Keeping one direction of a positive remainder for a quadratic potential with a 1/r⁴ core in two dimensions

(a) A particle in two dimensions has H = −∇² + V with V = r²/4 + 1/r⁴ (ħ²/2m = 1). E₀ is its lowest energy with angular momentum ℓ = 3. Compare V with a solvable potential, then improve that bound by the Cauchy–Schwarz inequality.
(b) As in (a), with V = 4r² + 1/r⁴.

Bounds are rounded outwards (lower ones down, upper ones up). Percentages come from the rounded numbers as printed.

(a) Writing ψ = r³e^(3iθ)f(r) makes f a radial function in 8 dimensions, with ∇²f = f″ + 7f′/r and weight r⁷.

With the isotonic potential V₀ = r²/4 + 25/(16r²), H₀ has levels eₙ = (1/2)(4n + 17/2). It has φ = r^(1/4) e^(−r²/4) at energy e₀ = 17/4 and a gap Δ = 2 above it. The remainder P = V − V₀ + 5/8 is nonnegative,
  r⁴(V − V₀ + 5/8) = 5r⁴/8 − 25r²/16 + 1 = (5/8)(r² − 5/4)² + 3/128 ≥ 0
and dropping it gives E₀ ≥ 17/4 − 5/8 = 29/8.

Keep instead P ≥ |Pφ⟩⟨Pφ|/⟨P⟩ and H₀ ≥ e₀ + Δ(1 − |φ⟩⟨φ|). Their sum exceeds e₀ by at least the lower eigenvalue δ of a 2 × 2 matrix on the span of φ and Pφ, with trace Δ + ⟨P²⟩/⟨P⟩ and determinant Δ⟨P⟩. Averaging over the normalized φ², ⟨rⁿ⁺²⟩/⟨rⁿ⟩ = (2n + 17)/2, so ⟨1/r⁸⟩ = 16/585, ⟨1/r⁶⟩ = 8/585, ⟨1/r⁴⟩ = 4/117 and ⟨1/r²⟩ = 2/13. Then
  ⟨P⟩ = ⟨5/8 − 25/(16r²) + 1/r⁴⟩ = 5/8 − 25/104 + 4/117 = 49/117
  ⟨P²⟩ = ⟨25/64 − 125/(64r²) + 945/(256r⁴) − 25/(8r⁶) + 1/r⁸⟩ = 25/64 − 125/416 + 105/832 − 5/117 + 16/585 = 209/1040
  trace = 2 + (209/1040)/(49/117) = 9721/3920 and determinant = 98/117
so E₀ ≥ 29/8 + δ = 29/8 + 9721/7840 − √((9721/7840)² − 98/117) > 4.02838. From above, φ itself gives E₀ ≤ 29/8 + 49/117 = 3785/936 < 4.04381.

Take f = φ = r^(1/8) e^(−r²/4), so that f′/φ = 1/(8r) − r/2. Averaging over the normalized φ², ⟨rⁿ⁺²⟩/⟨rⁿ⟩ = (4n + 33)/4, so ⟨1/r⁴⟩ = 16/425, ⟨1/r²⟩ = 4/25 and ⟨r²⟩ = 33/4. Then
  kinetic = ⟨r²/4 − 1/8 + 1/(64r²)⟩ = 33/16 − 1/8 + 1/400 = 97/50
  potential = ⟨r²/4 + 1/r⁴⟩ = 33/16 + 16/425 = 14281/6800
and E₀ ≤ 97/50 + 14281/6800 = 27473/6800 < 4.04015.

So 4.02838 ≤ E₀ ≤ 4.04015, a gap of 0.36% of the height above the bottom of the well (3.29). Numerically (uncertified) E₀ ≈ 4.039651. On the same scale the lower bounds 3.62500 and 4.02838 miss it by 13% and 0.34%, and the upper bounds 4.04381 and 4.04015 by 0.13% and 0.015%. The projection recovers 97% of what dropping P lost.

(b) With the isotonic potential V₀ = 4r² + 13/(4r²), H₀ has levels eₙ = 2(4n + 9). It has φ = √r·e^(−r²) at energy e₀ = 18 and a gap Δ = 8 above it. The remainder P = V − V₀ + 8/3 is nonnegative,
  r⁴(V − V₀ + 8/3) = 8r⁴/3 − 13r²/4 + 1 = (8/3)(r² − 39/64)² + 5/512 ≥ 0
and dropping it gives E₀ ≥ 18 − 8/3 = 46/3.

Averaging over the normalized φ², ⟨rⁿ⁺²⟩/⟨rⁿ⟩ = (n + 9)/4, so ⟨1/r⁸⟩ = 256/105, ⟨1/r⁶⟩ = 64/105, ⟨1/r⁴⟩ = 16/35 and ⟨1/r²⟩ = 4/7. Then
  ⟨P⟩ = ⟨8/3 − 13/(4r²) + 1/r⁴⟩ = 8/3 − 13/7 + 16/35 = 19/15
  ⟨P²⟩ = ⟨64/9 − 52/(3r²) + 763/(48r⁴) − 13/(2r⁶) + 1/r⁸⟩ = 64/9 − 208/21 + 109/15 − 416/105 + 256/105 = 929/315
  trace = 8 + (929/315)/(19/15) = 4121/399 and determinant = 152/15
so E₀ ≥ 46/3 + δ = 46/3 + 4121/798 − √((4121/798)² − 152/15) > 16.4311. From above, φ itself gives E₀ ≤ 46/3 + 19/15 = 83/5 = 16.6.

Take f = φ = √r·e^(−21r²/20), so that f′/φ = 1/(2r) − 21r/10. Averaging over the normalized φ², ⟨rⁿ⁺²⟩/⟨rⁿ⟩ = 5(n + 9)/21, so ⟨1/r⁴⟩ = 63/125, ⟨1/r²⟩ = 3/5 and ⟨r²⟩ = 15/7. Then
  kinetic = ⟨441r²/100 − 21/10 + 1/(4r²)⟩ = 189/20 − 21/10 + 3/20 = 15/2
  potential = ⟨4r² + 1/r⁴⟩ = 60/7 + 63/125 = 7941/875
and E₀ ≤ 15/2 + 7941/875 = 29007/1750 < 16.5755.

So 16.4311 ≤ E₀ ≤ 16.5755, a gap of 1.2% of the height above the bottom of the well (11.8). Numerically (uncertified) E₀ ≈ 16.57088. On the same scale the lower bounds 15.3333 and 16.4311 miss it by 10% and 1.2%, and the upper bounds 16.6000 and 16.5755 by 0.25% and 0.039%. The projection recovers 89% of what dropping P lost.